Anderson's cluster bound for the Ising model in a tilted field on the infinite triangular lattice

Each site is bonded to its six nearest neighbours. With Pauli matrices, H = Σ J ZᵢZⱼ − Σ h Xᵢ − Σ b Zᵢ. Enclose the ground-state energy per site, e₀, for
  (a) J = −1; h = 6; b = 1
  (b) J = −1; h = 8; b = 1
  (c) J = −1; h = 3; b = 1
  (d) J = −1; h = 3; b = 2

Bounds are rounded outwards (lower ones down, upper ones up). Percentages come from the rounded numbers as printed.

(a) The lattice contains a triangle, with bonds 1–2, 1–3, 2–3. Let K be the same model on this cluster, with J = −3; h = 6; b = 1. Its couplings total ΣJ = −9, Σh = 18, Σb = 3, which is what H has for 3 sites, counting half of each bond at a site. The lattice's symmetries reach every site and every bond, so all copies of K add up to a multiple of H. Hence e₀ is at least K's lowest level divided by that number of sites.

No off-diagonal element is positive, so by Perron–Frobenius some ground state is nonnegative and has every symmetry. Up to the site permutations (1 2 3) and (1 2), the amplitudes (with their weights) are ψ₁ on ↑↑↑ (1), ψ₂ on ↓↑↑ (3), ψ₃ on ↓↓↑ (3), ψ₄ on ↓↓↓ (1). The weight w counts the configurations that share an amplitude. K is symmetric for the squared norm Σ wψ², and ⟨K⟩ = Σ wψ(Kψ)/Σ wψ². On the amplitudes, K acts as
  (Kψ)₁ = −12ψ₁ − 18ψ₂
  (Kψ)₂ = −6ψ₁ + 2ψ₂ − 12ψ₃
  (Kψ)₃ = −12ψ₂ + 4ψ₃ − 6ψ₄
  (Kψ)₄ = −18ψ₃ − 6ψ₄
For any positive ψ, the lowest level is a weighted average of the entry-by-entry ratios Kψ/ψ, as the overlap of ψ with that nonnegative ground state shows. So the least ratio is a lower bound (Barta). ψ = (42, 19, 14, 18) gives Kψ = (−846, −382, −280, −360), so e₀ ≥ (−141/7)/3 = −47/7 ≥ −6.7143.

For an upper bound, give every site the unnormalized amplitudes (2, 1) on ↑, ↓, with ⟨Z⟩ = 3/5 and ⟨X⟩ = 4/5. With 3 bonds per site, e₀ ≤ −3·(3/5)·(3/5) − 6·(4/5) − 3/5 = −6.48.

Hence −6.7143 ≤ e₀ ≤ −6.48, a gap of 3.6% of the trial energy's depth below the spectrum's mean (at 0).

(b) The lattice contains a triangle, with bonds 1–2, 1–3, 2–3. Let K be the same model on this cluster, with J = −3; h = 8; b = 1. Its couplings total ΣJ = −9, Σh = 24, Σb = 3, which is what H has for 3 sites.

Now
  (Kψ)₁ = −12ψ₁ − 24ψ₂
  (Kψ)₂ = −8ψ₁ + 2ψ₂ − 16ψ₃
  (Kψ)₃ = −16ψ₂ + 4ψ₃ − 8ψ₄
  (Kψ)₄ = −24ψ₃ − 6ψ₄
ψ = (91, 51, 42, 52) gives Kψ = (−2316, −1298, −1064, −1320), so e₀ ≥ (−1298/51)/3 = −1298/153 ≥ −8.4837.

For an upper bound, give every site the unnormalized amplitudes (3, 2) on ↑, ↓, with ⟨Z⟩ = 5/13 and ⟨X⟩ = 12/13. With 3 bonds per site, e₀ ≤ −3·(5/13)·(5/13) − 8·(12/13) − 5/13 = −1388/169 ≤ −8.2130.

Hence −8.4837 ≤ e₀ ≤ −8.2130, a gap of 3.3% of the trial energy's depth below the spectrum's mean (at 0).

(c) The lattice contains a triangle, with bonds 1–2, 1–3, 2–3. Let K be the same model on this cluster, with J = −3; h = 3; b = 1. Its couplings total ΣJ = −9, Σh = 9, Σb = 3, which is what H has for 3 sites.

Now
  (Kψ)₁ = −12ψ₁ − 9ψ₂
  (Kψ)₂ = −3ψ₁ + 2ψ₂ − 6ψ₃
  (Kψ)₃ = −6ψ₂ + 4ψ₃ − 3ψ₄
  (Kψ)₄ = −9ψ₃ − 6ψ₄
ψ = (54, 12, 5, 6) gives Kψ = (−756, −168, −70, −81), so e₀ ≥ (−14)/3 = −14/3 ≥ −4.6667.

For an upper bound, give every site the unnormalized amplitudes (9, 2) on ↑, ↓, with ⟨Z⟩ = 77/85 and ⟨X⟩ = 36/85. With 3 bonds per site, e₀ ≤ −3·(77/85)·(77/85) − 3·(36/85) − 77/85 ≤ −4.6383.

Hence −4.6667 ≤ e₀ ≤ −4.6383, a gap of 0.61% of the trial energy's depth below the spectrum's mean (at 0).

(d) The lattice contains a star with six arms, with bonds 1–2, 1–3, 1–4, 1–5, 1–6, 1–7. Let K be the same model on this cluster, with J = −6; h = 18 on site 1 and 3 elsewhere; b = 12 on site 1 and 2 elsewhere. Its couplings total ΣJ = −36, Σh = 36, Σb = 24, which is what H has for 12 sites.

Up to the site permutations (2 3 4 5 6 7) and (2 3), the amplitudes (with their weights) are ψ₁ on ↑↑↑↑↑↑↑ (1), ψ₂ on ↓↑↑↑↑↑↑ (1), ψ₃ on ↑↓↑↑↑↑↑ (6), ψ₄ on ↓↓↑↑↑↑↑ (6), ψ₅ on ↑↓↓↑↑↑↑ (15), ψ₆ on ↓↓↓↑↑↑↑ (15), ψ₇ on ↑↓↓↓↑↑↑ (20), ψ₈ on ↓↓↓↓↑↑↑ (20), ψ₉ on ↑↓↓↓↓↑↑ (15), ψ₁₀ on ↓↓↓↓↓↑↑ (15), ψ₁₁ on ↑↓↓↓↓↓↑ (6), ψ₁₂ on ↓↓↓↓↓↓↑ (6), ψ₁₃ on ↑↓↓↓↓↓↓ (1), ψ₁₄ on ↓↓↓↓↓↓↓ (1). Now
  (Kψ)₁ = −60ψ₁ − 18ψ₂ − 18ψ₃
  (Kψ)₂ = −18ψ₁ + 36ψ₂ − 18ψ₄
  (Kψ)₃ = −3ψ₁ − 44ψ₃ − 18ψ₄ − 15ψ₅
  (Kψ)₄ = −3ψ₂ − 18ψ₃ + 28ψ₄ − 15ψ₆
  (Kψ)₅ = −6ψ₃ − 28ψ₅ − 18ψ₆ − 12ψ₇
  (Kψ)₆ = −6ψ₄ − 18ψ₅ + 20ψ₆ − 12ψ₈
  (Kψ)₇ = −9ψ₅ − 12ψ₇ − 18ψ₈ − 9ψ₉
  (Kψ)₈ = −9ψ₆ − 18ψ₇ + 12ψ₈ − 9ψ₁₀
  (Kψ)₉ = −12ψ₇ + 4ψ₉ − 18ψ₁₀ − 6ψ₁₁
  (Kψ)₁₀ = −12ψ₈ − 18ψ₉ + 4ψ₁₀ − 6ψ₁₂
  (Kψ)₁₁ = −15ψ₉ + 20ψ₁₁ − 18ψ₁₂ − 3ψ₁₃
  (Kψ)₁₂ = −15ψ₁₀ − 18ψ₁₁ − 4ψ₁₂ − 3ψ₁₄
  (Kψ)₁₃ = −18ψ₁₁ + 36ψ₁₃ − 18ψ₁₄
  (Kψ)₁₄ = −18ψ₁₂ − 18ψ₁₃ − 12ψ₁₄
ψ = (65, 12, 13, 3, 3, 1, 1, 1, 1, 1, 1, 1, 1, 1) gives Kψ = (−4350, −792, −866, −201, −192, −64, −66, −24, −32, −32, −16, −40, 0, −48), so e₀ ≥ (−67)/12 = −67/12 ≥ −5.5834.

For an upper bound, give every site the unnormalized amplitudes (5, 1) on ↑, ↓, with ⟨Z⟩ = 12/13 and ⟨X⟩ = 5/13. With 3 bonds per site, e₀ ≤ −3·(12/13)·(12/13) − 3·(5/13) − 2·(12/13) = −939/169 ≤ −5.5562.

Hence −5.5834 ≤ e₀ ≤ −5.5562, a gap of 0.49% of the trial energy's depth below the spectrum's mean (at 0).